Stark shift of dibromo(methyl)germane at 10 kV/cm

Treat dibromo(methyl)germane (SMILES [CH3][GeH]([Br])[Br]) as a rigid rotor with principal axes a, b and c, ignoring nuclear spin. Its calculated dipole (B3LYP/def2-SVPD) is 2.6 D along the b axis and 0.12 D along the c axis. With no angular momentum about the field, a state is a function of the field's direction n = (x, y, z) in the frame (a, b, c). In GHz, with its rounded rotational constants, a coupling of 0.5034 per D·kV/cm and L = −i n×∇ on the unit sphere,

H = 2.55 L_x² + 0.846 L_y² + 0.68 L_z² − 13.1y − 0.6z.

Bound its lowest eigenvalue E, and how well 10 kV/cm orients the dipole. All claims are about this model, not about experiment.

Bounds, including derived ones and any figure marked "at least", are rounded outwards (lower ones down, upper ones up), and the field term's minimum is rounded down. Gaps and percentages come from the printed bounds.

The field term alone gives E ≥ −13.1138. To use the kinetic energy, take Barta's bound E ≥ min Hψ/ψ with ψ = exp(k·n). The linear part of this local energy is (3.23k_y − 13.1)y + (3.396k_z − 0.6)z, when k_x = 0, and the rest is −2.55(n×k)_x² − 0.846(n×k)_y² − 0.68(n×k)_z². Cancelling the linear part, with k ≈ (0, 4.06, 0.177), proves E ≥ −42.1, worse than before. The better choice k = (0, 1.44, 0.065) has

Hψ/ψ ≈ −8.449y − 0.379z − 1.414x² − 0.011y² + 0.477yz − 5.288z².

Add 5.31(x² + y² + z² − 1), which is zero, and complete the squares:

3.896x² + 5.299(y + 0.04504z − 0.7972)² + 0.01157(z + 0.05525)² − 8.678.

Done in exact fractions, this gives E ≥ −8.68.

From above, k = (0, 2, 0.09) has |⟨n⟩| = coth 2|k| − 1/(2|k|) = 0.75092, with |k| = 2.0020, and energy (0.75092/2.0020)(1.615·2² + 1.698·0.09² − 13.1·2 − 0.6·0.09). Hence E ≤ −7.41.

For a convergent ladder, keep the spherical harmonics up to J, and within the rest replace the field term by its minimum, about −13.1138. That lowers H and leaves only shell J + 1 coupled; higher shells lie above 0.68(J + 2)(J + 3) − 13.1138. At J = 0 the coupled levels solve E = −13.1²/[3(−9.88 − E)] − 0.6²/[3(−9.72 − E)], the rest of shell 1 lies at −11.59, and the bound is the least of all these.

J | lower | Ritz (upper) | gap/|E| | time
0 | −14 | 0 | 185% | 5 ms
1 | −11.0 | −6.1 | 65% | 5 ms
2 | −8.12 | −7.36 | 10% | 6 ms
3 | −7.584 | −7.545 | 0.52% | 5 ms
4 | −7.5630 | −7.5614 | 0.021% | 7 ms
5 | −7.562351 | −7.562311 | 0.00053% | 8 ms
6 | −7.5623381 | −7.5623373 | 1.1×10⁻⁵% | 10 ms

So the exponentials miss E by 15% from below and 2.0% from above, and the ladder passes them at J = 2 and J = 3. Second-order perturbation theory, −(13.1²/3.23 + 0.6²/3.396)/3 = −17.7, is too low by at least 10. Harmonic libration about the field, with quanta 4.224 and 8.178, gives half their sum less 13.1138, or −6.913, too high by at least 0.64. Taken alone, the dipole along b gives [−7.5522, −7.5521] and the dipole along c gives [−0.035086, −0.035085]; their sum is too low by at least 0.024.

E is concave in the field, and its slope against the relative field is −√(13.1² + 0.6²)⟨cos⟩, for the angle between dipole and field. At 9.9 and 10.1 kV/cm it is at least −7.46263 and −7.66222, against at most −7.56233 midway. So (−7.46263 + 7.56233)/0.01 ≤ √(13.1² + 0.6²)⟨cos⟩ ≤ (−7.56233 + 7.66222)/0.01, and for dibromo(methyl)germane ⟨cos⟩ lies in [0.7602, 0.7618]. The last Ritz state has ⟨n⟩ = (0, 0.76, 0.034), uncertified, for a dipole along (0, 0.999, 0.046). The next eigenvalue of this H, 1.526 above E without a field, lies in [−3.542080, −3.542064] by the last row's matrices, which is 4.02025 to 4.02028 above it.

Gaps and ratios use the printed bounds unless stated. Intermediate decimals and uncertified values are each rounded from full precision. The comparisons with E use the table's best bounds, which are tighter than the worked exponentials'.